A moment bootstrap for the extended Hubbard model on the zigzag ladder at n = 1

Spin-½ electrons move on an infinite one-dimensional lattice. The bonds are of two types:
  α (first neighbours): j–(j+1), with t = 1, V = 0.5
  β (second neighbours): j–(j+2), with t = 0.3, V = 0.15
Each site has four bonds.

  H = Σ_bonds [−t T_ij + V q_i q_j] + Σ_sites (U/2) q_i²,

with T_ij = Σ_σ (c†_iσ c_jσ + h.c.) and q_i = n_i − 1. Here U = 4. There is n = 1 electron per site, and e is the ground-state energy per site. Which families of operators raise the lower bound on e most?

Bounds on e are rounded outwards (lower ones down, upper ones up). Gaps and percentages come from the rounded bounds.

For any operators O_a, the matrix ⟨O_a† O_b⟩ is positive semidefinite. The expectation values (moments) of a ground state averaged over the symmetries of H obey this. So the least energy of all symmetric moments that do, and that have the given density, is a lower bound, which a sum of squares certifies. The equation of motion
  [c_2↑, H] = −0.3 [c_0↑ + c_4↑] − [c_1↑ + c_3↑] + 4(n_2↓ − ½) c_2↑ + 0.15 [q_0 + q_4] c_2↑ + 0.5 [q_1 + q_3] c_2↑
suggests which O to try.

Positive density matrices on single bonds, kept throughout, give e ≥ −2.0112. At that optimum the amplitudes g = ⟨c†_i↑ c_j↑⟩ around a site have Σg² = 4 × 0.484² ≈ 0.937, above Pauli's limit ⟨n↑⟩(1 − ⟨n↑⟩) = 0.500 × 0.500 ≈ 0.250. Operators are taken from windows: those of radius 0 to 3, counted in bonds, around the site 0 hold 1, 5, 9 and 13 sites. Taking as O every c_i and c†_i in the largest window gives −1.1266. That optimum has Σg² = 2 × 0.321² + 2 × 0.000² ≈ 0.206. The site is empty, spin up, spin down or doubly occupied with probabilities 0.058, 0.442, 0.442 and 0.058, for which Cauchy–Schwarz allows 0.442(√0.058 + √0.058)² ≈ 0.103, so no state has these moments. Adding b_iσ = (2n_i,−σ − 1)c_iσ gives −0.7946. With windows of radius 0, 1, 2 and 3 this bound is −2.0112, −0.8240, −0.7984 and −0.7946.

Upper bounds come from trial states. Uncorrelated sites, filled at random so as to minimize just the on-site terms, have energy 0. A Hartree–Fock state in a doubled cell (local spins up to 0.36, hardly any net spin) gives e ≤ −0.5221. Matrix-product states of bond dimension 16, 40 and 100 give e ≤ −0.6207, −0.6228 and −0.6229. A gap is the distance from a lower bound to −0.6229, relative to the energy 0.6229 gained over the uncorrelated sites.

Each round now tries every remaining family and keeps the best. One-site operators fill the window of radius 2, and the others that of radius 1, which has 7 bonds. Here a pair i, j is a bond; a triple i, j, k is any three connected sites; l is two bonds from i; S is the spin. Adjoints and all spin components are included. The 4-site ρ is the density matrix of the sites 0 1 2 3. A ground state also has ⟨[H, O]⟩ = 0, which is tried for number-conserving O of low degree whose equation needs no new moments. Each entry is the rise of the rounded lower bound, in percent of the distance 0.1717 from −0.7946 to the upper bound, and 0 stands for anything under 0.05.
family | new moments at first | round 1 | round 2 | round 3 | round 4 | round 5 | round 6
{n_i, n_i², S_i, c†_i c_j} | 76 | 47.8 | 1.5 | 0.8 | 0.3 | 0 | 0
{c_i c_i, c_i c_j} | 32 | 8.8 | 0.3 | 0 | 0.1 | 0 | 0
q_i c_j | 75 | 49.1 | 3.1 | 2.7 | 2.7 | kept | kept
S_i c_j | 87 | 34.8 | 5.4 | kept | kept | kept | kept
c†_i c_j c_j | 79 | 5.2 | 1.9 | 2.0 | 2.3 | 1.5 | kept
S_i S_j | 15 | 0 | 0.4 | 0 | 0 | 0 | 0
S_i b_j | 87 | 36.5 | 3.6 | 4.7 | kept | kept | kept
q_i q_j c_k | 315 | 5.5 | 1.2 | 0.8 | 1.3 | 0.5 | 0.2
c_i c_j c_k | 107 | 0 | 0.2 | 0 | 0 | 0 | 0
q_i c_l | 55 | 1.3 | 0.9 | 0.7 | 0.3 | 0.1 | 0.2
4-site ρ | 451 | 70.9 | kept | kept | kept | kept | kept
⟨[H, O]⟩ = 0 | 0 | no equations | 0 | 0 | 0 | 0 | 0.1
Most of what {n_i, n_i², S_i, c†_i c_j} offered in round 1 is also supplied by 4-site ρ. Most of what q_i c_j offered in round 1 is also supplied by 4-site ρ.

In the ladder each row adds to those above it. The last columns are some uncertified means at one optimum. Sums and limits use their unrounded values.
added | moments | largest matrix | seconds for this solve alone | lower bound | gap | q_i² | T_ij on α | T_ij on β | S_i·S_j on α | S_i·S_j on β | Σg² | its Cauchy–Schwarz limit
bonds only | 18 | 4 | <0.1 | −2.0112 | 223% | 0.374 | 1.936 | 1.936 | −0.469 | −0.469 | 0.937 | 0.234
c_i | 28 | 13 | <0.1 | −1.1266 | 81% | 0.117 | 1.284 | 0.000 | −0.663 | −0.240 | 0.206 | 0.103
b_i | 48 | 26 | <0.1 | −0.7946 | 28% | 0.241 | 1.135 | 0.002 | −0.397 | −0.196 | 0.161 | 0.183
4-site ρ | 499 | 36 | 0.9 | −0.6729 | 8.0% | 0.227 | 1.072 | 0.000 | −0.354 | 0.130 | 0.144 | 0.176
S_i c_j | 557 | 40 | 1 | −0.6637 | 6.6% | 0.231 | 1.067 | 0.013 | −0.325 | 0.106 | 0.142 | 0.178
S_i b_j | 636 | 54 | 1 | −0.6556 | 5.2% | 0.232 | 1.058 | 0.019 | −0.322 | 0.102 | 0.140 | 0.178
q_i c_j | 712 | 68 | 1 | −0.6510 | 4.5% | 0.229 | 1.052 | 0.016 | −0.324 | 0.105 | 0.138 | 0.177
c†_i c_j c_j | 800 | 82 | 2 | −0.6485 | 4.1% | 0.229 | 1.049 | 0.013 | −0.324 | 0.106 | 0.137 | 0.176
q_i c_l | 865 | 88 | 1 | −0.6481 | 4.0% | 0.228 | 1.047 | 0.013 | −0.324 | 0.106 | 0.137 | 0.176
all the others at once | 1228 | 112 | 3 | −0.6468 | 3.8% | 0.230 | 1.050 | 0.013 | −0.317 | 0.101 | 0.138 | 0.177
A spin with four neighbours has Σ_j S_i·S_j ≥ −1.5. In the row 'b_i', a site holds a spin with probability 0.758, which allows −1.137, yet the sum is −1.185. The later rows respect this to 0.01.

From the bound −0.6481 after round 6, leaving out c_i costs 0.0256; S_i c_j costs 0.0086; b_i costs 0.0080; S_i b_j costs 0.0060; 4-site ρ costs 0.0048; q_i c_j costs 0.0030; c†_i c_j c_j costs 0.0027; q_i c_l costs 0.0004.

The gap 0.0239 of the best bound splits among the terms of H by the difference of their uncertified means:
term | coefficient per site | mean in the bound | in the best trial state | part of the gap
q_i² | 2 | 0.2302 | 0.2239 | −0.0126
T_ij on α bonds | −1 | 1.0505 | 1.0169 | 0.0336
q_i q_j on α bonds | 0.5 | −0.1029 | −0.0984 | 0.0023
T_ij on β bonds | −0.3 | 0.0125 | 0.0118 | 0.0002
q_i q_j on β bonds | 0.15 | −0.0094 | −0.0078 | 0.0002
These approximate parts add up to 0.0237.

Result: −0.6468 ≤ e ≤ −0.6229, a gap of 3.8%. The best mean-field energy found, −0.5221, is too high by 0.1008 to 0.1247.